Beyond T2 with three-electron density matrices: chlorodiazene (HNNCl) with N2–Cl at 3.1 Å, (6e, 6o)

The model geometry is planar Cs, with these bond lengths in Å: N1–N2 1.20; N2–Cl 1.81; N1–H 1.04. Angles: Cl–N2–N1 112°, H–N1–N2 106°. Dihedral: H–N1–N2–Cl 180°. From there N2–Cl is set to 3.1 Å, the pieces moving rigidly. H is the Coulomb Hamiltonian of 6 electrons in the 6 natural orbitals of a ¹A′ CASSCF/def2-SVP solution, with 13 inner orbitals (11 a′, 2 a″) kept full. This finite model is defined by its integrals in double precision, and its lower bounds say nothing about the continuum.

Orbitals (Cs labels; main atomic weights):
1 (a′): σ(N1–N2); N2 2p 46%, N1 2p 45%
2 (a″): π(N1–N2); N1 2p 52%, N2 2p 48%
3 (a′): σ(N2–Cl); Cl 3p 53%, N2 2p 40%
4 (a′): σ*(N2–Cl); Cl 3p 47%, N2 2p 44%
5 (a″): π*(N1–N2); N2 2p 52%, N1 2p 47%
6 (a′): σ*(N1–N2); N2 2p 33%, N1 2p 32%, N1 2s 16%

The determinant Φ with occupations |222000⟩ lies at −568.4953 hartree. E is H's lowest singlet eigenvalue, in millihartree (mEh) from there, and −E will be called the correlation energy. How much of the gap that the two-electron conditions leave do the four three-electron conditions close, and which of them matter?

Energy bounds are rounded outwards (lower ones down, upper ones up). The gaps and percentages that follow come from the printed numbers.

⟨H⟩ is linear in the one- and two-electron density matrices (the moments), so its minimum under conditions that every state obeys is a lower bound, here certified in interval arithmetic. The minimizing moments are called the optimum. With annihilators a, occupations n = a†a and their total N, ⟨B†B⟩ ≥ 0 for any linear combination B of monomials aa (D), a†a† (Q) or a†a (G). For aaa (T1) or a†aa (T2), the three-electron terms cancel in ⟨B†B + BB†⟩ ≥ 0. The moments are spin-invariant, and obey the sum rules ⟨X(N − 6)⟩ = ⟨XS_z⟩ = 0 for X = 1 or a†a.

Full CI (95 ¹A′ functions) gives a state Ψ with the leading weights |222000⟩ 0.612, |220200⟩ 0.336, |202020⟩ 0.021, |200220⟩ 0.011, |112011⟩ 0.0068, |110211⟩ 0.0038. Ψ proves E ≤ −227.3767 and is numerically exact, so a lower bound's gap to that is its own slack. With two-electron moments alone:
conditions | E ≥ | gap | gap over −E | seconds
DQG | −233.82 | 6.4433 | 2.8% | 0.2
DQG+T1 | −229.167 | 1.7903 | 0.79% | 0.3
DQG+T1+T2 | −227.648 | 0.2713 | 0.12% | 1.1

T1 and T2 each ask only that a sum of two squares be positive. With three-electron moments as further unknowns, each square can be held positive alone: ⟨B†B⟩ ≥ 0 for B of type aaa (D3) and a†a†a† (Q3), which add up to T1, and a†aa (E3) and a†a†a (F3), which add up to T2. The sum rules, now also with X = a†a†aa, tie the 20 electron triples to the 15 pairs. The unknowns grow from 204 to 1,579, and the new conditions are matrices of these sizes, by spatial symmetry.
operators | a′ | a″
D3, Q3, spin 1/2 | 36 | 34
D3, Q3, spin 3/2 | 8 | 12
E3, F3, spin 1/2 | 112 | 104
E3, F3, spin 3/2 | 44 | 46

Each line below adds some of them to DQG+T1+T2. An eigenvalue is the least value of a condition's mean square over B with coefficients of norm 1, and the last column has those below −10⁻⁵ of the conditions left out, at the optimum found. That optimum is uncertified. Its three-electron moments do not enter ⟨H⟩ and need not be unique, so one violated inequality can sometimes be mended at no cost, even where the whole condition cannot.
added | E ≥ | gap over −E | share of the DQG+T1+T2 gap closed | seconds | eigenvalues
D3 and Q3 | −227.647 | 0.12% | 0.4% | 6.4 | E3 −0.0039, F3 −0.0041
E3 | −227.3917 | 0.0066% | 94% | 7.4 | D3 −0.00001, Q3 −0.00010, F3 −0.00014
F3 | −227.3986 | 0.0096% | 92% | 8.4 | D3 −0.00023, E3 −0.00025
E3 and F3 | −227.3806 | 0.0017% | 99% | 8.8 | –
all four | −227.3804 | 0.0016% | 99% | 9.0 | –

With D3 and Q3, the optimum violates F3, for example on orbitals 1 [σ(N1–N2)], 2 [π(N1–N2)], 3 [σ(N2–Cl)], 5 [π*(N1–N2)] and 6 [σ*(N1–N2)]. Take B₁ = a†₃↑a†₆↑a₃↓ and B₂ = a†₁↑a†₂↑a₅↓.
rounded mean of | Ψ | optimum
B₁†B₁ = (1−n₃↑)n₃↓(1−n₆↑) = n₃↓ − n₃↑n₃↓ − n₃↓n₆↑ + n₃↑n₃↓n₆↑ | 0.0020 | 0.0023
B₂†B₂ = (1−n₁↑)(1−n₂↑)n₅↓ | 0.0005 | 0.0002
B₁†B₂ = a†₃↓a₆↑a₃↑a†₁↑a†₂↑a₅↓ = −a†₁↑a†₂↑a†₃↓a₆↑a₅↓a₃↑ | 0.0001 | −0.0022
In the last column the cross term's size exceeds the Cauchy–Schwarz limit √(0.0023×0.0002) = 0.0007. For B = B₁ + B₂, ⟨B†B⟩ = 0.0023 + 0.0002 − 2×0.0022 = −0.0019, against 0.0027 in Ψ. T2 lets this pass, because the optimum's ⟨BB†⟩ is about 0.95, which makes up for it. Imposing this 2×2 block alone gains next to nothing.

With E3, the optimum violates F3, for example on orbitals 1 [σ(N1–N2)], 2 [π(N1–N2)], 3 [σ(N2–Cl)], 4 [σ*(N2–Cl)] and 6 [σ*(N1–N2)]. Take B₁ = a†₂↑a†₆↑a₁↓, B₂ = a†₁↑a†₂↑a₆↓ and B₃ = a†₃↑a†₄↑a₂↓.
rounded mean of | Ψ | optimum
B₁†B₁ = n₁↓(1−n₂↑)(1−n₆↑) = n₁↓ − n₁↓n₂↑ − n₁↓n₆↑ + n₁↓n₂↑n₆↑ | 0.033897 | 0.033912
B₂†B₂ = (1−n₁↑)(1−n₂↑)n₆↓ | 0.000461 | 0.000467
B₃†B₃ = n₂↓(1−n₃↑)(1−n₄↑) | 0.000192 | 0.000198
B₁†B₂ = (1−n₂↑)a†₁↑a†₁↓a₆↓a₆↑ | −0.003882 | −0.003890
B₁†B₃ = a†₁↓a₆↑a₂↑a†₃↑a†₄↑a₂↓ = −a†₁↓a†₃↑a†₄↑a₆↑a₂↓a₂↑ | −0.000034 | −0.000028
B₂†B₃ = a†₆↓a₂↑a₁↑a†₃↑a†₄↑a₂↓ = a†₃↑a†₄↑a†₆↓a₂↓a₂↑a₁↑ | 0.000001 | −0.000087
For B = B₁ + 8B₂ + 3B₃, the last column gives ⟨B†B⟩ = 0.033912 + 64×0.000467 + 9×0.000198 − 16×0.003890 − 6×0.000028 − 48×0.000087 = −0.001002, against 0.002861 in Ψ. T2 lets this pass, because the optimum's ⟨BB†⟩ is about 60, which makes up for it. Imposing this 3×3 block alone gains next to nothing.

With F3, the optimum violates E3, for example on orbitals 1 [σ(N1–N2)], 2 [π(N1–N2)], 3 [σ(N2–Cl)], 4 [σ*(N2–Cl)] and 6 [σ*(N1–N2)]. Take B₁ = a†₂↓a₁↓a₁↑, B₂ = a†₂↓a₃↓a₃↑, B₃ = a†₂↓a₄↓a₄↑ and B₄ = a†₂↓a₆↓a₆↑.
rounded mean of | Ψ | optimum
B₁†B₁ = n₁↑n₁↓(1−n₂↓) = n₁↑n₁↓ − n₁↑n₁↓n₂↓ | 0.034046 | 0.034057
B₂†B₂ = (1−n₂↓)n₃↑n₃↓ | 0.024478 | 0.024499
B₃†B₃ = (1−n₂↓)n₄↑n₄↓ | 0.013511 | 0.013498
B₄†B₄ = (1−n₂↓)n₆↑n₆↓ | 0.000622 | 0.000641
B₁†B₂ = (1−n₂↓)a†₁↑a†₁↓a₃↓a₃↑ | 0.000054 | 0.000146
B₁†B₃ = (1−n₂↓)a†₁↑a†₁↓a₄↓a₄↑ | −0.000071 | −0.000198
B₁†B₄ = (1−n₂↓)a†₁↑a†₁↓a₆↓a₆↑ | −0.003882 | −0.003944
B₂†B₃ = (1−n₂↓)a†₃↑a†₃↓a₄↓a₄↑ | −0.018112 | −0.018100
B₂†B₄ = (1−n₂↓)a†₃↑a†₃↓a₆↓a₆↑ | −0.000045 | −0.000271
B₃†B₄ = (1−n₂↓)a†₄↑a†₄↓a₆↓a₆↑ | 0.000049 | 0.000386
For B = B₁ − 8B₂ − 11B₃ + 10B₄, the last column gives ⟨B†B⟩ = 0.034057 + 64×0.024499 + 121×0.013498 + 100×0.000641 − 16×0.000146 + 22×0.000198 − 20×0.003944 − 176×0.018100 + 160×0.000271 − 220×0.000386 = −0.004669, against 0.029435 in Ψ. T2 lets this pass, because the optimum's ⟨BB†⟩ is about 110, which makes up for it. Imposing this 4×4 block alone gains next to nothing.

The optima can be compared with Ψ. In this selection, n with no arrow counts both spins, and S is an orbital's spin.
rounded mean of | Ψ | all four | DQG+T1+T2 | DQG
n₁ | 1.980 | 1.980 | 1.979 | 1.977
n₂ | 1.920 | 1.920 | 1.920 | 1.907
n₃ | 1.290 | 1.290 | 1.290 | 1.288
n₄ | 0.711 | 0.711 | 0.710 | 0.712
n₅ | 0.080 | 0.080 | 0.080 | 0.094
n₆ | 0.020 | 0.020 | 0.021 | 0.023
a†₄↑a†₄↓a₃↓a₃↑ | −0.476 | −0.476 | −0.476 | −0.477
a†₅↑a†₅↓a₂↓a₂↑ | −0.175 | −0.175 | −0.175 | −0.187
a†₆↑a†₆↓a₁↓a₁↑ | −0.064 | −0.064 | −0.065 | −0.072
S₁·S₆ | −0.007 | −0.007 | −0.007 | −0.006
S₂·S₅ | −0.006 | −0.006 | −0.006 | −0.003

So −227.3804 ≤ E ≤ −227.3767. The three-electron conditions divide the gap by about 0.2713/0.0037 = 73, for 8.2 times the run time.